Relaxation rate of a facilitated spin chain with a softened constraint

In equilibrium the sites of an infinite chain independently hold 0 or 1, with probabilities 1/2 and 1/2. Site i is redrawn at rate 1 if at least one of the sets {i + 1}, {i + 3} and {i − 1, i + 2} holds only 1's, and at rate 1/10 otherwise. Bound the generator's gap Δ.

All bounds are rounded outwards (lower ones down, upper ones up). The percentage width comes from the printed bounds, as does the percentage after “at least”, which is rounded down.

Minus the generator is H = Σhᵢ, where hᵢ = g(1 − average over site i), and the rate g depends on the context, which is written with a dot for that site. Comparison with independent sites gives Δ ≥ 1/10.

On 2 free sites (in parentheses) between fixed ones, the nonzero blocks of H are
0(00,01,10,11)000 (and 1 more with this spectrum): [[2,−1,−1,0], [−1,11,0,−10], [−1,0,2,−1], [0,−10,−1,11]]/20, characteristic polynomial x(10x − 1)(200x² − 240x + 31), eigenvalues 0, 1/10, (12 − √82)/20, (12 + √82)/20
0(00,01,10,11)001 (and 5 more with this spectrum): [[11,−10,−1,0], [−10,20,0,−10], [−1,0,11,−10], [0,−10,−10,20]]/20, characteristic polynomial x(x − 1)(20x² − 42x + 13), eigenvalues 0, (21 − √181)/20, 1, (21 + √181)/20
0(00,01,10,11)011 (and 7 more with this spectrum): [[2,−1,−1,0], [−1,2,0,−1], [−1,0,2,−1], [0,−1,−1,2]]/2, eigenvalues 0, 1 (×2), 2

On 3 free sites, the slowest blocks of H are
0(000,001,010,011,100,101,110,111)000: [[3,−1,−1,0,−1,0,0,0], [−1,12,0,−10,0,−1,0,0], [−1,0,12,−1,0,0,−10,0], [0,−10,−1,21,0,0,0,−10], [−1,0,0,0,3,−1,−1,0], [0,−1,0,0,−1,12,0,−10], [0,0,−10,0,−1,0,12,−1], [0,0,0,−10,0,−10,−1,21]]/20, characteristic polynomial x(10x − 1)(10x − 11)(200x² − 240x + 31)(2000x³ − 4800x² + 2380x − 291), eigenvalues 0, 1/10, (12 − √82)/20, 0.188, 0.436, …
1(000,001,010,011,100,101,110,111)000: [[3,−1,−1,0,−1,0,0,0], [−1,21,0,−10,0,−10,0,0], [−1,0,12,−1,0,0,−10,0], [0,−10,−1,21,0,0,0,−10], [−1,0,0,0,3,−1,−1,0], [0,−10,0,0,−1,21,0,−10], [0,0,−10,0,−1,0,12,−1], [0,0,0,−10,0,−10,−1,21]]/20, eigenvalues 0, 1/10, (12 − √82)/20, 0.195, 1.03, …

Upper bounds. A test function Σₓe^(ikx)uₓ gives Δ ≤ f/S, its Dirichlet form over its variance, per site. Below, [w] is 1 where the string w occurs and 0 elsewhere. For u = [00000] at k = 0, f sums probability × rate × |change|² over one direction of each move that contributes: 0000(1→0)0000 1/512 × 1/20 × 25; 0000(1→0)0001 1/512 × 1/20 × 16; 0000(1→0)001 1/256 × 1/2 × 9; 0000(1→0)010 1/256 × 1/20 × 4; 0000(1→0)011 1/256 × 1/2 × 4; 0000(1→0)1 1/64 × 1/2 × 1; 1000(1→0)0000 1/512 × 1/20 × 16; 1000(1→0)0001 1/512 × 1/20 × 9; 1000(1→0)001 1/256 × 1/2 × 4; 1000(1→0)010 1/256 × 1/20 × 1; 1000(1→0)011 1/256 × 1/2 × 1; 100(1→0)0000 1/256 × 1/20 × 9; 100(1→0)0001 1/256 × 1/20 × 4; 100(1→0)001 1/128 × 1/2 × 1; 10(1→0)0000 1/128 × 1/20 × 4; 10(1→0)0001 1/128 × 1/20 × 1; 1(1→0)0000 1/64 × 1/20 × 1. S is the Fourier sum of the covariances at all distances. The best few distinct bounds from each length of string, with k the best multiple of π/2 or π/3 for each u:
u | mean | covariance at distance 0, 1, … | k | S | f | Δ ≤
[0] | 1/2 | 1/4 | 0 | 1/4 | 133/640 | 133/160
[00] | 1/4 | 3/16, 1/16 | 0 | 5/16 | 159/640 | 159/200
[10] | 1/4 | 3/16, −1/16 | π | 5/16 | 93/320 | 93/100
[000] | 1/8 | 7/64, 3/64, 1/64 | 0 | 15/64 | 13/64 | 13/15
[101] | 1/8 | 7/64, −1/64, 1/64 | π | 11/64 | 113/640 | 113/110
[0000] | 1/16 | 15/256, 7/256, 3/256, 1/256 | 0 | 37/256 | 141/1280 | 141/185
[00000] | 1/32 | 31/1024, 15/1024, 7/1024, 3/1024, … | 0 | 83/1024 | 61/1024 | 61/83
[000000] | 1/64 | 63/4096, 31/4096, 15/4096, 7/4096, … | 0 | 177/4096 | 657/20480 | 219/295
Optimizing u on 2, 3, 7, 9 sites (2, 4, 64, 256 parameters, 0.6 s) gives Δ ≤ 0.767, 0.746, 0.563, 0.553 at k = 0.

Lower bounds. Let εₘ be the least nonzero level of m consecutive terms with the worst fixed boundary. Terms more than 3 apart commute, so their products are ≥ 0, and ‖h‖ ≤ 1. Squaring the block and adding its translates, as Knabe did, then gives Δ ≥ (mεₘ − 3²)/(m − 3), which no length below makes positive. More flexibly, a semidefinite program makes Σᵢⱼhᵢhⱼ/(m − |i − j|) − γΣhᵢ/m + Y⊗1 − 1⊗Y ≥ 0 on the block, where Y acts on the excited states of m − 1 terms, within each class of strings that they connect. Over all translates Y cancels and only distant products are missing, so H² ≥ γH and Δ ≥ γ.
m | largest matrix | εₘ ≥ | that boundary | unknowns in Y | γ | seconds
4 | 16 | 1/10 | 0…000 | 448 | 0.316 | 0.2
5 | 32 | 1/10 | 0…000 | 1920 | 0.401 | 2
6 | 64 | 1/10 | 0…000 | 7936 | 0.469 | 88
7 | 128 | 0.099999 | 0…000 | – | not run | 0.09
8 | 256 | 0.099999 | 0…000 | – | not run | 0.5

What mattered at m = 5. Each version of that inequality is limited by a worst block state (uncertified), whose products at distance 0, 1, … add up to about the best γ, in units of its energy. With Y = 0 it has ≈0, ≈0, ≈0, ≈0, 100% of its energy on successive terms (averaged over degenerate states), whereas Y forces equal shares.
version | % of its energy in the leading contexts | products by distance | γ
Y = 0 | 0·000: 50, 1·000: 50 | 0.1000, ≈0, ≈0, ≈0, ≈0 | 0.0999
no products beyond distance 3 | 0·000: 83, 0·001: 6, 0·100: 4, 1·000: 2, the rest: 5 | 0.229, 0.001, 0.107, −0.015 | 0.321
full | 0·000: 79, 0·001: 6, 0·100: 5, 1·000: 3, the rest: 7 | 0.244, −0.012, 0.091, 0.007, 0.071 | 0.401

So 0.469 ≤ Δ ≤ 0.553, a width of 15% of the upper bound. The level ε₈ ≤ 0.100001, with ≈0, ≈0, ≈0, ≈0, ≈0, ≈0, ≈0, 100% of its energy on successive terms (averaged over its degenerate states), lies at least 78% below Δ: the ends put it inside the bulk gap.